From DQ towards DQG, one inequality at a time: the isocyanomethyl anion (H₂CNC⁻), (4e, 4o)

The model geometry is Cs, with these bond lengths in Å: C1–N 1.38; C2–N 1.18; C1–H1, C1–H2 1.09. Angles: C1–N–C2 180°, H1–C1–N 112°, H1–C1–H2 112°. H is the Coulomb Hamiltonian of 4 electrons in the 4 natural orbitals of a ¹A′ CASSCF/cc-pVDZ solution, with 9 inner orbitals (8 a′, 1 a″) kept full. This finite model is defined by its integrals in double precision, and its lower bounds say nothing about the continuum.

Orbitals (Cs labels; main atomic weights):
1 (a″): π(C2–N); N 2p 64%, C2 2p 35%
2 (a′): π(C2–N); N 2p 53%, C2 2p 44%
3 (a′): π*(C2–N); C2 2p 54%, N 2p 38%
4 (a″): π*(C2–N); C2 2p 62%, N 2p 34%

The determinant Φ with occupations |2200⟩ lies at −131.2459 hartree. E is H's lowest singlet eigenvalue, in millihartree (mEh) from there, and −E will be called the correlation energy. Starting from the DQ lower bound, how much does each short violated inequality of type G buy?

Energy bounds are rounded outwards (lower ones down, upper ones up). The gaps and percentages that follow come from the printed numbers.

⟨H⟩ is linear in the one- and two-electron density matrices (the moments), so its minimum under conditions that every state obeys is a lower bound, here certified in interval arithmetic. The minimizing moments are called the optimum. With annihilators a, occupations n = a†a and their total N, ⟨B†B⟩ ≥ 0 for any linear combination B of monomials aa (D), a†a† (Q) or a†a (G). The moments are spin-invariant, and obey the sum rules ⟨X(N − 4)⟩ = ⟨XS_z⟩ = 0 for X = 1 or a†a.

Full CI (12 ¹A′ functions) gives a state Ψ with the leading weights |2200⟩ 0.9469, |1111⟩ 0.0209, |2020⟩ 0.0156, |0202⟩ 0.0147, |0022⟩ 0.0012, |2002⟩ 0.0003 and occupations 1.947, 1.945, 0.055, 0.054. Ψ proves E ≤ −73.25 and is numerically exact, so a lower bound's gap to that is its own slack. DQ gives E ≥ −270.7, a gap of 270% of the correlation energy, and DQG gives E ≥ −75.44 (3.0%, in 0.03 s). Each step below finds a few monomials that expose a violation in the last optimum, imposes the condition on all their combinations (a small block of its matrix), and minimizes again. Progress is given as a share of the way from DQ to DQG. Moments are uncertified, and those of the DQ optimum include the occupations 1.778, 1.779, 0.221, 0.222.

Step 1. The optimum violates G on orbitals 1, 2 [π(C2–N)] and 3, 4 [π*(C2–N)]. Take B₁ = a†₃↓a₂↓, B₂ = a†₄↑a₁↑ and B₃ = a†₂↑a₃↑.
rounded mean of | Ψ | DQ
B₁†B₁ = n₂↓(1−n₃↓) = n₂↓ − n₂↓n₃↓ | 0.971 | 0.890
B₂†B₂ = n₁↑(1−n₄↑) = n₁↑ − n₁↑n₄↑ | 0.972 | 0.889
B₃†B₃ = (1−n₂↑)n₃↑ = n₃↑ − n₂↑n₃↑ | 0.027 | 0.110
B₁†B₂ = a†₂↓a₃↓a†₄↑a₁↑ = −a†₂↓a†₄↑a₃↓a₁↑ | 0.014 | 0.000
B₁†B₃ = a†₂↓a₃↓a†₂↑a₃↑ = a†₂↑a†₂↓a₃↓a₃↑ | −0.126 | −0.315
B₂†B₃ = a†₁↑a₄↑a†₂↑a₃↑ = −a†₁↑a†₂↑a₄↑a₃↑ | −0.057 | −0.313
For B = B₁ + B₂ + 3B₃, the last column gives ⟨B†B⟩ = 0.890 + 0.889 + 9×0.110 + 2×0.000 − 6×0.315 − 6×0.313 = −0.999, against 1.116 in Ψ. Then E ≥ −233.8, up by 36.9, and 19% of the way.

Step 2. The optimum violates G on orbitals 1, 2 [π(C2–N)] and 3, 4 [π*(C2–N)]. Take B₁ = a†₄↑a₂↓ and B₂ = a†₁↑a₃↓.
rounded mean of | Ψ | after step 1
B₁†B₁ = n₂↓(1−n₄↑) = n₂↓ − n₂↓n₄↑ | 0.954 | 0.864
B₂†B₂ = (1−n₁↑)n₃↓ = n₃↓ − n₁↑n₃↓ | 0.008 | 0.093
B₁†B₂ = a†₂↓a₄↑a†₁↑a₃↓ = a†₁↑a†₂↓a₄↑a₃↓ | 0.082 | 0.375
In the last column the cross term's size exceeds the Cauchy–Schwarz limit √(0.864×0.093) = 0.283. For B = B₁ − 2B₂, ⟨B†B⟩ = 0.864 + 4×0.093 − 4×0.375 = −0.264, against 0.658 in Ψ. Then E ≥ −216.5, up by 17.3, and 28% of the way.

Step 3. The optimum violates G on orbitals 1, 2 [π(C2–N)] and 3, 4 [π*(C2–N)]. Take B₁ = a†₄↓a₁↓, B₂ = a†₁↑a₄↑ and B₃ = a†₂↑a₃↑.
rounded mean of | Ψ | after step 2
B₁†B₁ = n₁↓(1−n₄↓) = n₁↓ − n₁↓n₄↓ | 0.972 | 0.898
B₂†B₂ = (1−n₁↑)n₄↑ = n₄↑ − n₁↑n₄↑ | 0.026 | 0.102
B₃†B₃ = (1−n₂↑)n₃↑ = n₃↑ − n₂↑n₃↑ | 0.027 | 0.101
B₁†B₂ = a†₁↓a₄↓a†₁↑a₄↑ = a†₁↑a†₁↓a₄↓a₄↑ | −0.122 | −0.296
B₁†B₃ = a†₁↓a₄↓a†₂↑a₃↑ = −a†₁↓a†₂↑a₄↓a₃↑ | −0.082 | −0.265
B₂†B₃ = a†₄↑a₁↑a†₂↑a₃↑ = −a†₂↑a†₄↑a₃↑a₁↑ | 0.020 | −0.043
For B = B₁ + 2B₂ + 2B₃, the last column gives ⟨B†B⟩ = 0.898 + 4×0.102 + 4×0.101 − 4×0.296 − 4×0.265 − 8×0.043 = −0.878, against 0.528 in Ψ. Then E ≥ −182.8, up by 33.7, and 45% of the way.

Step 4. The optimum violates G on orbitals 1, 2 [π(C2–N)] and 3, 4 [π*(C2–N)]. Take B₁ = a†₃↑a₂↑, B₂ = a†₃↓a₂↓ and B₃ = a†₁↑a₄↑.
rounded mean of | Ψ | after step 3
B₁†B₁ = n₂↑(1−n₃↑) = n₂↑ − n₂↑n₃↑ | 0.971 | 0.897
B₂†B₂ = n₂↓(1−n₃↓) = n₂↓ − n₂↓n₃↓ | 0.971 | 0.897
B₃†B₃ = (1−n₁↑)n₄↑ = n₄↑ − n₁↑n₄↑ | 0.026 | 0.070
B₁†B₂ = a†₂↑a₃↑a†₃↓a₂↓ = −a†₂↑a†₃↓a₃↑a₂↓ | 0.009 | 0.000
B₁†B₃ = a†₂↑a₃↑a†₁↑a₄↑ = −a†₁↑a†₂↑a₄↑a₃↑ | −0.057 | −0.245
B₂†B₃ = a†₂↓a₃↓a†₁↑a₄↑ = −a†₁↑a†₂↓a₄↑a₃↓ | −0.082 | −0.220
For B = B₁ + B₂ + 3B₃, the last column gives ⟨B†B⟩ = 0.897 + 0.897 + 9×0.070 + 2×0.000 − 6×0.245 − 6×0.220 = −0.366, against 1.360 in Ψ. Then E ≥ −176.4, up by 6.4, and 48% of the way.

Step 5. The optimum violates G on orbitals 1, 2 [π(C2–N)] and 3, 4 [π*(C2–N)]. Take B₁ = a†₂↑a₁↑ and B₂ = a†₃↓a₄↓.
rounded mean of | Ψ | after step 4
B₁†B₁ = n₁↑(1−n₂↑) = n₁↑ − n₁↑n₂↑ | 0.023 | 0.016
B₂†B₂ = (1−n₃↓)n₄↓ = n₄↓ − n₃↓n₄↓ | 0.022 | 0.011
B₁†B₂ = a†₁↑a₂↑a†₃↓a₄↓ = a†₁↑a†₃↓a₄↓a₂↑ | −0.006 | −0.047
In the last column the cross term's size exceeds the Cauchy–Schwarz limit √(0.016×0.011) = 0.013. For B = B₁ + B₂, ⟨B†B⟩ = 0.016 + 0.011 − 2×0.047 = −0.067, against 0.033 in Ψ. Then E ≥ −173.3, up by 3.1, and 50% of the way.

Step 6. The optimum violates G on orbitals 1, 2 [π(C2–N)] and 3, 4 [π*(C2–N)]. Take B₁ = a†₃↑a₁↓ and B₂ = a†₂↑a₄↓.
rounded mean of | Ψ | after step 5
B₁†B₁ = n₁↓(1−n₃↑) = n₁↓ − n₁↓n₃↑ | 0.954 | 0.856
B₂†B₂ = (1−n₂↑)n₄↓ = n₄↓ − n₂↑n₄↓ | 0.008 | 0.007
B₁†B₂ = a†₁↓a₃↑a†₂↑a₄↓ = a†₁↓a†₂↑a₄↓a₃↑ | 0.082 | 0.189
In the last column the cross term's size exceeds the Cauchy–Schwarz limit √(0.856×0.007) = 0.077. For B = B₁ − 3B₂, ⟨B†B⟩ = 0.856 + 9×0.007 − 6×0.189 = −0.215, against 0.534 in Ψ. Then E ≥ −171.4, up by 1.9, and 51% of the way.

Step 7. The optimum violates G on orbitals 1, 2 [π(C2–N)] and 3, 4 [π*(C2–N)]. Take B₁ = a†₄↑a₃↓ and B₂ = a†₁↑a₂↓.
rounded mean of | Ψ | after step 6
B₁†B₁ = n₃↓(1−n₄↑) = n₃↓ − n₃↓n₄↑ | 0.019 | 0.019
B₂†B₂ = (1−n₁↑)n₂↓ = n₂↓ − n₁↑n₂↓ | 0.018 | 0.003
B₁†B₂ = a†₃↓a₄↑a†₁↑a₂↓ = a†₁↑a†₃↓a₄↑a₂↓ | −0.014 | 0.043
In the last column the cross term's size exceeds the Cauchy–Schwarz limit √(0.019×0.003) = 0.008. For B = B₁ − B₂, ⟨B†B⟩ = 0.019 + 0.003 − 2×0.043 = −0.064, against 0.065 in Ψ. Then E ≥ −169.8, up by 1.6, and 52% of the way.

Step 8. The optimum violates G on orbitals 3, 4 [π*(C2–N)]. Take B₁ = a†₄↓a₃↓ and B₂ = a†₃↑a₄↑.
rounded mean of | Ψ | after step 7
B₁†B₁ = n₃↓(1−n₄↓) = n₃↓ − n₃↓n₄↓ | 0.023 | 0.034
B₂†B₂ = (1−n₃↑)n₄↑ = n₄↑ − n₃↑n₄↑ | 0.022 | 0.022
B₁†B₂ = a†₃↓a₄↓a†₃↑a₄↑ = a†₃↑a†₃↓a₄↓a₄↑ | 0.004 | 0.047
In the last column the cross term's size exceeds the Cauchy–Schwarz limit √(0.034×0.022) = 0.027. For B = B₁ − B₂, ⟨B†B⟩ = 0.034 + 0.022 − 2×0.047 = −0.038, against 0.037 in Ψ. Then E ≥ −169.6, up by 0.2, and 52% of the way.

Step 9. The optimum violates G on orbitals 1, 2 [π(C2–N)] and 3, 4 [π*(C2–N)]. Take B₁ = a†₃↑a₂↑, B₂ = a†₂↓a₃↓ and B₃ = a†₁↑a₄↑.
rounded mean of | Ψ | after step 8
B₁†B₁ = n₂↑(1−n₃↑) = n₂↑ − n₂↑n₃↑ | 0.971 | 0.909
B₂†B₂ = (1−n₂↓)n₃↓ = n₃↓ − n₂↓n₃↓ | 0.027 | 0.091
B₃†B₃ = (1−n₁↑)n₄↑ = n₄↑ − n₁↑n₄↑ | 0.026 | 0.078
B₁†B₂ = a†₂↑a₃↑a†₂↓a₃↓ = a†₂↑a†₂↓a₃↓a₃↑ | −0.126 | −0.214
B₁†B₃ = a†₂↑a₃↑a†₁↑a₄↑ = −a†₁↑a†₂↑a₄↑a₃↑ | −0.057 | −0.186
B₂†B₃ = a†₃↓a₂↓a†₁↑a₄↑ = −a†₁↑a†₃↓a₄↑a₂↓ | 0.014 | −0.028
For B = B₁ + 2B₂ + 2B₃, the last column gives ⟨B†B⟩ = 0.909 + 4×0.091 + 4×0.078 − 4×0.214 − 4×0.186 − 8×0.028 = −0.239, against 0.563 in Ψ. Then E ≥ −166.4, up by 3.2, and 53% of the way.

Step 10. The optimum violates G on orbitals 1, 2 [π(C2–N)]. Take B₁ = a†₁↑a₂↓ and B₂ = a†₂↑a₁↓.
rounded mean of | Ψ | after step 9
B₁†B₁ = (1−n₁↑)n₂↓ = n₂↓ − n₁↑n₂↓ | 0.018 | 0.007
B₂†B₂ = n₁↓(1−n₂↑) = n₁↓ − n₁↓n₂↑ | 0.019 | 0.003
B₁†B₂ = a†₂↓a₁↑a†₂↑a₁↓ = −a†₂↑a†₂↓a₁↓a₁↑ | −0.004 | −0.024
In the last column the cross term's size exceeds the Cauchy–Schwarz limit √(0.007×0.003) = 0.005. For B = B₁ + B₂, ⟨B†B⟩ = 0.007 + 0.003 − 2×0.024 = −0.038, against 0.029 in Ψ. Then E ≥ −165.9, up by 0.5, and 54% of the way.

Some later steps, taken in the same way:
step | type | the block's lowest eigenvalue | E ≥ | of the way | gap over −E
15 | G | −0.0088 | −157.1 | 58% | 114%
20 | G | −0.0022 | −155.1 | 59% | 112%
22 | G | −0.00011 | −155.0 | 59% | 112%

At step 10, withdrawing the block of step 1, 2, 3, 4, 5, 6, 7, 8, 9 or 10 would cost 3.3, 0.6, 36.6, 7.1, 0.3, 0.5, under 0.1, under 0.1, 3.7 or 0.5 mEh. After step 22 the search finds nothing more to add. After step 22, the whole matrix still has an eigenvalue of −0.22 in G.